Freezing one spin at a time: a lower bound for a C₁₂H₁₂ dianion with one pentagon in the Hubbard model

The neutral parent is C₁₂H₁₂, with the SMILES C=CC=CC1=C(C=C)C(=C)C=C1. Its 12 carbons, numbered in that order, have one π orbital each, and the 12 bonds are 1–2–…–8, 9–10, 11–12, 5–12, 6–9 and 9–11. The Hamiltonian is H = −Σ tᵢⱼhᵢⱼ + U Σ nᵢ↑nᵢ↓, where hᵢⱼ = Σσ (c†ᵢσ cⱼσ + h.c.) hops along a bond. The hopping tᵢⱼ is 0.9 on 2–3, 4–5, 5–12, 6–7, 6–9 and 9–11, and 1.1 on the other bonds, with U = 2.

We bound E₀, the lowest energy of this finite lattice model with 14 π electrons, from below using only 12×12 matrices.

Bounds are rounded outwards (lower ones down, upper ones up), unless marked “about”. Gaps and percentages come from the printed numbers.

The Hückel levels are −2.291, −1.688, −1.337, −1.162, −0.780, −0.434, 0.298, 0.760, 1.123, 1.557, 1.836 and 2.117, so 14 free electrons close a shell below a gap of 0.462. Minimizing the one-body part and the interaction separately gives about −10.79. From above, the best determinant found, which breaks spin symmetry with |n↑ − n↓| up to 0.39, gives −6.571 and a Lanczos vector of spin 0 over 627,264 determinants gives E₀ ≤ −7.330, a correlation energy of 0.759.

Every multiplet has a state with seven electrons of each spin. Write H = H↑ + H↓, where H↑ has the up spins' one-body terms and half of the interaction. The down electrons don't move in H↑ (a Falicov–Kimball model), so its minimum is found by freezing them on seven atoms, raising those by 1, and filling the lowest seven levels. H↓ has the same minimum. There are 792 patterns, and all were bounded in interval arithmetic in 0.06 s. These are the lowest eight and the highest two. A bond is cut if just one of its ends holds a frozen electron.

frozen on | equivalent patterns | bonds cut | moving electrons there | energy ≥
{2, 3, 4, 5, 7, 9, 12} | 1 | 8 | 3.11 | −3.9537
{1, 2, 3, 4, 7, 9, 12} | 1 | 8 | 3.16 | −3.9459
{1, 2, 4, 5, 7, 9, 12} | 1 | 9 | 3.14 | −3.9444
{2, 4, 5, 7, 9, 11, 12} | 1 | 8 | 3.12 | −3.9407
{2, 4, 5, 7, 8, 9, 12} | 1 | 9 | 3.13 | −3.9326
{2, 3, 4, 7, 9, 11, 12} | 1 | 7 | 3.14 | −3.9306
{1, 2, 4, 7, 9, 11, 12} | 1 | 8 | 3.16 | −3.9281
{2, 3, 4, 6, 7, 9, 12} | 1 | 8 | 3.12 | −3.9254
{1, 2, 6, 7, 8, 9, 10} | 1 | 3 | 3.78 | −3.4322
{3, 4, 5, 6, 7, 8, 10} | 1 | 4 | 3.69 | −3.4250

With {2, 3, 4, 5, 7, 9, 12} frozen, the filled levels are −1.754, −0.969, −0.926, −0.574, −0.416, −0.046 and 0.731, and the next is 1.453. Before rounding, the filled levels add up to the table's first energy, so E₀ ≥ 2×(−3.9537) = −7.9074. That closes 83% of the distance from −10.79 to the upper bound and leaves 76% of the correlation energy.

Nothing yet makes the frozen and the moving electrons share one density, as the two spins do at Sᶻ = 0 in any multiplet. Adding Σ wᵢ(nᵢ↑ − nᵢ↓) to H↑ and subtracting it from H↓ leaves H unchanged, and keeps the halves mirror images. A moving electron now pays wᵢ and a frozen one −wᵢ. The table gives densities per spin and atom for the pattern above, each rounded on its own, and tuned values of w, with w₁ = 0.

atom | frozen | moving | trial state | w
1 | 0 | 0.77 | 0.56 | 0
2 | 1 | 0.36 | 0.53 | −0.05
3 | 1 | 0.56 | 0.59 | 0
4 | 1 | 0.45 | 0.56 | −0.04
5 | 1 | 0.55 | 0.61 | −0.02
6 | 0 | 0.75 | 0.64 | 0.01
7 | 1 | 0.33 | 0.54 | −0.06
8 | 0 | 0.77 | 0.59 | 0
9 | 1 | 0.40 | 0.57 | −0.05
10 | 0 | 0.84 | 0.65 | 0.08
11 | 0 | 0.76 | 0.59 | −0.01
12 | 1 | 0.46 | 0.57 | −0.03

lowest patterns now | bonds cut | filled levels' sum ≥ | Σw over the pattern | energy ≥
{3, 5, 6, 8, 10, 11, 12} | 8 | −3.7408 | 0.03 | −3.7708
{2, 5, 7, 9, 10, 11, 12} | 7 | −3.9095 | −0.14 | −3.7695
{3, 5, 6, 7, 8, 10, 11} | 8 | −3.7692 | 0 | −3.7692
{3, 5, 6, 8, 9, 10, 11} | 7 | −3.7568 | 0.01 | −3.7668
{1, 2, 3, 5, 6, 8, 9} | 7 | −3.8757 | −0.11 | −3.7657
{1, 3, 5, 6, 7, 8, 9} | 7 | −3.8853 | −0.12 | −3.7653

So E₀ ≥ 2×(−3.7708) = −7.5416, and the gap shrinks by 63%, to 28% of the correlation energy. For other U and electron numbers N the same steps give:

U | N | a lowest pattern at w = 0 | bonds cut | E₀ ≥ | with tuned w | E₀ ≤ (determinant)
−4 | 14 | {1, 3, 5, 6, 8, 10, 11} | 11 | −35.752 | −35.369 | −33.283
0.5 | 14 | {1, 2, 3, 4, 7, 9, 12} | 8 | −12.947 | −12.800 | −12.724
4 | 14 | {2, 3, 4, 5, 7, 9, 12} | 8 | −2.151 | −1.729 | 0.672
8 | 14 | {2, 3, 4, 5, 6, 7, 9} | 5 | 7.435 | 7.986 | 11.042
16 | 14 | {2, 3, 4, 5, 6, 7, 9} | 5 | 24.392 | 24.951 | 27.846
2 | 12 | {2, 4, 6, 8, 10, 12} | 11 | −10.770 | −10.705 | −9.374
2 | 16 | {2, 3, 5, 6, 7, 8, 9, 11} | 6 | −3.832 | −3.455 | −2.501